Five s and d bosons between the U(5) and SU(3) limits: the lowest L = 2 level

In the interacting boson model of a nucleus, five bosons occupy one s and five d states. With n_d the number of d bosons, d̃_m = (−1)^m d_(−m) and T_k = [d† × d̃] coupled to rank k,
H = 10 n_d − Q·Q, Q = d†s + s†d̃ − (√7/2) T₂,
in units of the quadrupole strength. Bound E, the lowest energy with angular momentum L = 2.

After allowing for any numerical error, bounds are rounded outwards (lower ones down, upper ones up), and gaps come from the printed numbers. In the pair matrices, diagonal elements are rounded down, and the others away from zero.

Q is a generator of SU(3), and Q·Q = C/2 − 3L(L + 1)/8, with the Casimir C = λ² + μ² + λμ + 3λ + 3μ. So at L = 2, H = f − 0.5 C, with f = 10 n_d + 2.25, and E is at least the sum of the parts' minima. This L needs n_d ≥ 1, so f ≥ 12.25. With C ≤ 10·13 (at λ = 10, μ = 0), E ≥ 12.25 − 65 ≥ −52.75.

H is also a sum over 10 pairs, once one-body terms are shared among 4 partners. On the pair states (s², d²) of spin 0, (sd, d²) of spin 2 and d² of spin 4, the pair Hamiltonian, rounded so that its lowest eigenvalues can only fall, is [−2.5, −4.4722; −4.4722, 0.125], [−1.4375, 3.7417; 3.7417, 4.375] and 2.625, with lowest eigenvalues ≥ −5.8484, −3.2691 and 2.625. So E ≥ 10·(−5.8484) ≥ −58.49. Fixing ⟨L·L⟩ = 6 gives −40.50. That optimum is no state, since its unrounded moments give ⟨|d†s − s†d̃|²⟩ ≈ −8.2 and ⟨T₃·T₃⟩ ≈ −1.3.

Squares of one-body operators can't be negative, so they can be subtracted from H first, as can any multiple of L·L − 6, which vanishes in this sector. The best choice, rounded, is O₁†·O₁ + 0.606 (L·L − 6), with O₁ = −0.25 d†s + 0.55 s†d̃ + 0.08 (√7/2) T₂. The pair matrices become [−2.2927, −3.8573; −3.8573, 5.7633], [−2.5045, 3.6968; 3.6968, 6.4045] and −3.8407, with lowest eigenvalues ≥ −3.8418, −3.8387 and −3.8407. So E ≥ 10·(−3.8418) ≥ −38.42. Unrounded, the bound is −38.41. Reoptimized, it falls to −39.44 without the squares of rank 2, while any other one kind can be left out to these digits.

The lowest L = 2 states of the three symmetry limits, and diagonalization (25 states), give upper bounds. The relaxations' moments are uncertified.
source | bound on E | ⟨n_d⟩ | ⟨n_d²⟩ | ⟨Q·Q⟩
U(5) vibrator | ≤ −20.74 | 1.00 | 1.00 | 30.75
O(6) γ-soft rotor | ≤ −27.34 | 2.00 | 5.20 | 47.35
SU(3) rotor | ≤ −32.00 | 3.07 | 10.69 | 62.75
diagonalization | ≤ −36.87 | 2.10 | 5.60 | 57.89
with squares (30 ms) | ≥ −38.41 | 1.75 | 5.98 | 55.95
pairs and L·L (20 ms) | ≥ −40.50 | 1.47 | 7.37 | 55.23
So −38.41 ≤ E ≤ −36.87, with the lower bound from the unrounded squares, which aren't printed. Relative to the quadrupole energy 57.89, the gaps are 27% for the separate Casimirs, 6.3% for pairs with ⟨L·L⟩ fixed and 2.7% with squares. Those last two fix only the mean of L·L, and mixing 3/55 of the true L = 10 level into the L = 0 one meets that at the energy (3/55)·26.25 + (52/55)·(−41.45) ≈ −37.76, which no positivity condition could exclude.

Two lower bounds and the upper bound, for even L up to 8:
L | Casimirs | with squares | E ≤
0 | −65.00 | −42.04 | −41.45
2 | −52.75 | −38.41 | −36.87
4 | −37.50 | −29.91 | −27.47
6 | −19.25 | −16.52 | −13.66
8 | 2.00 | 1.86 | 4.31
E(2) − E(0) lies between 3.04 and 5.17, and the ratio [E(4) − E(0)]/[E(2) − E(0)] between 2.34 and 4.60, which excludes a harmonic vibrator's 2.